The ground-state spin of Fe₇ as a sulfide-bridged vertex-sharing double cubane

Sites 1, 2, 3, 5, 6, 7 are Fe³⁺ (s = 5/2); site 4 is Fe²⁺ (s = 2). H = Σ J Sᵢ·Sⱼ over 12 bonds (model values, cm⁻¹):
J = 250 on 1–2, 1–3, 2–3, 5–6, 5–7, 6–7
J = 150 on 1–4, 2–4, 3–4, 4–5, 4–6, 4–7
Without diagonalizing, which total spin from 0 to 17 has the least energy E(S)? M is the total Sᶻ.

Bounds are rounded outwards (lower ones down, upper ones up) unless marked “about”. Differences and the percentage come from the printed bounds.

Lieb–Mattis fails on the loop 1–2–3–1, with its 3 antiferromagnetic bonds. A best collinear state turns 2, 4, 5 down and frustrates 1–3, 2–4, 4–5, 6–7, for an energy −13875 + 2×4625 = −4625 and |M| = 3.

S(A) sums the spins on the sites A, and a ⊗ b → c gives the sizes of two spins and of their sum. In a coupled state Sᵢ acts as gᵢS(A) (projection theorem), with g = 1 at first. Joining A to B adds the energy K times the product S(A)·S(B), where K = Σ J gᵢgⱼ over the bonds between them:
  S₂ with S₃, 5/2 ⊗ 5/2 → 3: product (12 − 8.75 − 8.75)/2 = −2.75, K = 250, energy −687.5; g scales by 1/2 and 1/2.
  S₅ with S₇, 5/2 ⊗ 5/2 → 1: product (2 − 8.75 − 8.75)/2 = −7.75, K = 250, energy −1937.5; g scales by 1/2 and 1/2.
  S₁ with S(2,3), 5/2 ⊗ 3 → 1/2: product (0.75 − 8.75 − 12)/2 = −10, K = 2×250×(1/2) = 250, energy −2500; g scales by (8.75 − 10)/0.75 = −5/3 and 8/3.
  S(1,2,3) with S₄, 1/2 ⊗ 2 → 3/2: product (3.75 − 0.75 − 6)/2 = −1.5, K = 150×(−5/3) + 2×150×(4/3) = 150, energy −225; g scales by (0.75 − 1.5)/3.75 = −1/5 and 6/5.
  S(1,2,3,4) with S(5,7), 3/2 ⊗ 1 → 5/2: product (8.75 − 3.75 − 2)/2 = 1.5, K = 2×150×(1/2)×(6/5) = 180, energy 270; g scales by (3.75 + 1.5)/8.75 = 3/5 and 2/5.
  S(1…5,7) with S₆, 5/2 ⊗ 5/2 → 0: product (0 − 8.75 − 8.75)/2 = −8.75, K = 150×(18/25) + 2×250×(1/5) = 208, energy −1820.
So min E ≤ −687.5 − 1937.5 − 2500 − 225 + 270 − 1820 = −6900, with S = 0. DMRG finds nothing lower, which leaves E(0) ≤ −6900. Any sector with a lower bound above that is out.

Split H − 450M into solvable pieces, whose minima add up to a lower bound. M′ is a piece's own M:
  50 S(1,2,3)² − 225M′ is least at spin 3/2: 50×3.75 − 225×(3/2) = −150; likewise S(5,6,7)²
  75 S(1,2,3,4)² − 225M′ is least at spin 1/2: 75×0.75 − 225×(1/2) = −56.25; likewise S(4,5,6,7)²
Bonds in several pieces get their full J: 150 + 100 = 250 on 1–2 (and bonds equivalent by symmetry). The pieces' fields total 2×225 = 450 on every site. Subtract the squares' s(s+1) terms, 7462.5. The sum is −2×150 − 2×56.25 − 7462.5 = −7875, so at M = S, E(S) ≥ −7875 + 450S. That reaches −6900 at S ≈ 2.17, and excludes S ≥ 3.

A moment bound minimizes ⟨H⟩ requiring only ⟨O†O⟩ ≥ 0 for spin polynomials O of a given degree (at degree 3, scalars and vectors on connected sites), and that S² acts as S(S+1) in the moments used. Optimality adds two facts about a sector's lowest state: ⟨[H, Sᵢ·Sⱼ×Sₖ]⟩ = 0, and ⟨[O, [H, O]]⟩ ≥ 0 for O = Σ c Sᵢ·Sⱼ. Certified bounds on E(S) (costs are for S = 0), with a dash where one wasn't run:
S | multiplets | degree 1 (3 moments, <0.1 s) ≥ | degree 2 (19, <0.1 s) ≥ | + optimality (19, <0.1 s) ≥ | + degree 3 (62, 0.4 s) ≥ | trial ≤
0 | 475 | −7087.6 | −6962.6 | −6962.6 | −6962.6 | −6900.0
1 | 1365 | −7049.2 | −6836.5 | −6836.5 | −6825.1 | −6824.9
2 | 2085 | −6862.6 | −6570.1 | – | – | –
The spins not listed are already excluded.

Degree 1 removes S = 2; degree 2 removes S = 1. E(0) is enclosed to 62.6 cm⁻¹ (0.91% of 6900). So the ground state has S = 0, and not the collinear 3. The lowest level of another spin lies between −6825.1 + 6900 = 74.9 and −6824.9 + 6962.6 = 137.7 cm⁻¹ higher. In H − hM, no higher spin crosses before h = 74.9 cm⁻¹, about 80 T at g = 2 (0.9337 cm⁻¹ per tesla).

Uncertified, symmetrized ⟨Sᵢ·Sⱼ⟩ at S = 0 in the last relaxation (trial state in brackets), for one bond of each symmetry class: −4.04 (−4.00) on 1–2, −1.00 (−1.00) on 1–4.